Counting the levels of FeH²⁶⁺ under −200/9 at R = 0.6

An electron in ℝ³ has H = −½Δ − 26/r_A − 1/r_B in atomic units, with A and B fixed 0.6 apart. How many states, not counting spin, lie below E = −200/9?

Intervals for energies are rounded outwards (lower ends down, upper ends up). The percentage comes from the printed numbers.

The united atom, of charge 27, has n < 81/20 there, or 1 + 4 + 9 + 16 = 30 states. The classical phase space holds 21.7. None of this is a proof.

With ξ = (r_A+r_B)/0.6, η = (r_B−r_A)/0.6 and axial angular momentum ±m, 2r_Ar_B(H + 200/9) splits into
X = −∂(ξ²−1)∂ + m²/(ξ²−1) + 4(ξ²−1) − 16.2ξ and Y = −∂(1−η²)∂ + m²/(1−η²) + 4(1−η²) − 15η.
Its positive prefactor keeps the number of negative directions, so each pair of eigenvalues with αᵢ + βⱼ < 0 is one level under −200/9, whose united-atom name has l = j+m and n = i+l+1. On Laguerre and Legendre series X and Y are diagonal plus squares. Dropping all squares gives αᵢ ≥ 4(2i+m+1) − m²/4 − 28.5525 and βⱼ ≥ l(l+1) − 15. Keeping the squares among the first N and L coefficients raises these floors, and setting the other coefficients to zero gives ceilings. That brackets the number of levels at each m:
N | L | m=0 | m=1 | m=2 | m=3 | m≥4 | states | time
0 | 0 | 0–24 | 0–15 | 0–10 | 0–5 | 0–1 | 0–86 | 1 ms
2 | 3 | 5–17 | 3–11 | 1–4 | 0–1 | 0 | 13–49 | 8 ms
3 | 5 | 6–12 | 5 | 2 | 1 | 0 | 22–28 | 10 ms
4 | 7 | 8–9 | 5 | 2 | 1 | 0 | 24–25 | 10 ms
5 | 9 | 8 | 5 | 2 | 1 | 0 | 24 | 20 ms

Here are the eigenvalues, each certified to a unit in its last place, and the last β with which each α has a negative sum. All of them grow with m, so the first empty m ends the list.
m = 0: α = −17.25, −11.29, −2.34, 9.28, …; β = −8.91, 2.41, 10.94, 16.54, 23.42, …. −17.25 pairs up to 16.54 (1sσ to 4fσ); −11.29 pairs up to 10.94 (2sσ to 4dσ); −2.34 pairs up to −8.91 (3sσ).
m = 1: α = −16.10, −7.85, 2.70, …; β = −2.46, 7.74, 15.63, 23.30, …. −16.10 pairs up to 15.63 (2pπ to 4fπ); −7.85 pairs up to 7.74 (3pπ, 4dπ).
m = 2: α = −14.43, −4.44, …; β = 4.52, 14.17, 22.95, …. −14.43 pairs up to 14.17 (3dδ, 4fδ).
m = 3: α = −12.46, −1.02, …; β = 12.38, 22.34, …. −12.46 pairs up to 12.38 (4fφ).
m = 4: α = −10.3, …; β = 21.5, …. No sum is negative.
That makes exactly 8 + 2×(5 + 2 + 1) = 24 states.

Compared with the united atom, 4sσ, 4pσ, 4pπ and 4dδ have risen above −200/9. The last level in is 4fφ, in [−22.302, −22.301], and the first out is 4pσ, in [−22.150, −22.149]. Phase space was 9.6% too low.

At R = 1.2, X's last terms become 16(ξ²−1) − 32.4ξ, and Y's 16(1−η²) − 30η.
m = 0: α = −28.2, −15.8, 0.9, 20.7, …; β = −19.6, −0.1, 16.1, 27.6, 33.4, …. −28.2 pairs up to 27.6 (1sσ to 4fσ); −15.8 pairs up to −0.1 (2sσ, 3pσ); 0.9 pairs up to −19.6 (3sσ).
m = 1: α = −23.37, −8.44, 9.98, …; β = −9.04, 8.97, 23.33, 33.12, …. −23.37 pairs up to 23.33 (2pπ to 4fπ); −8.44 pairs up to −9.04 (3pπ).
m = 2: α = −18.1, −1.1, …; β = 1.9, 18.4, …. −18.1 pairs up to 1.9 (3dδ).
m = 3: α = −12.6, …; β = 13.2, …. No sum is negative.
That makes exactly 7 + 2×(4 + 1) = 17 states. From R = 0.6, the list loses 4fφ, 4fδ, 4dπ and 4dσ.

At R = 2.4, X's last terms become 64(ξ²−1) − 64.8ξ, and Y's 64(1−η²) − 60η.
m = 0: α = −52.2, −24.1, 8.2, 44.1, …; β = −41.5, −5.9, 26.0, 53.4, …. −52.2 pairs up to 26.0 (1sσ to 3dσ); −24.1 pairs up to −5.9 (2sσ, 3pσ); 8.2 pairs up to −41.5 (3sσ).
m = 1: α = −39.3, −9.0, 25.3, …; β = −22.8, 11.0, 40.9, …. −39.3 pairs up to 11.0 (2pπ, 3dπ); −9.0 pairs up to −22.8 (3pπ).
m = 2: α = −26.2, 6.2, …; β = −3.9, 28.1, …. −26.2 pairs up to −3.9 (3dδ).
m = 3: α = −13.0, …; β = 15.1, …. No sum is negative.
That makes exactly 6 + 2×(3 + 1) = 14 states. From R = 0.6, the list loses 4fφ, 4fδ, 4fπ, 4fσ, 4dπ and 4dσ.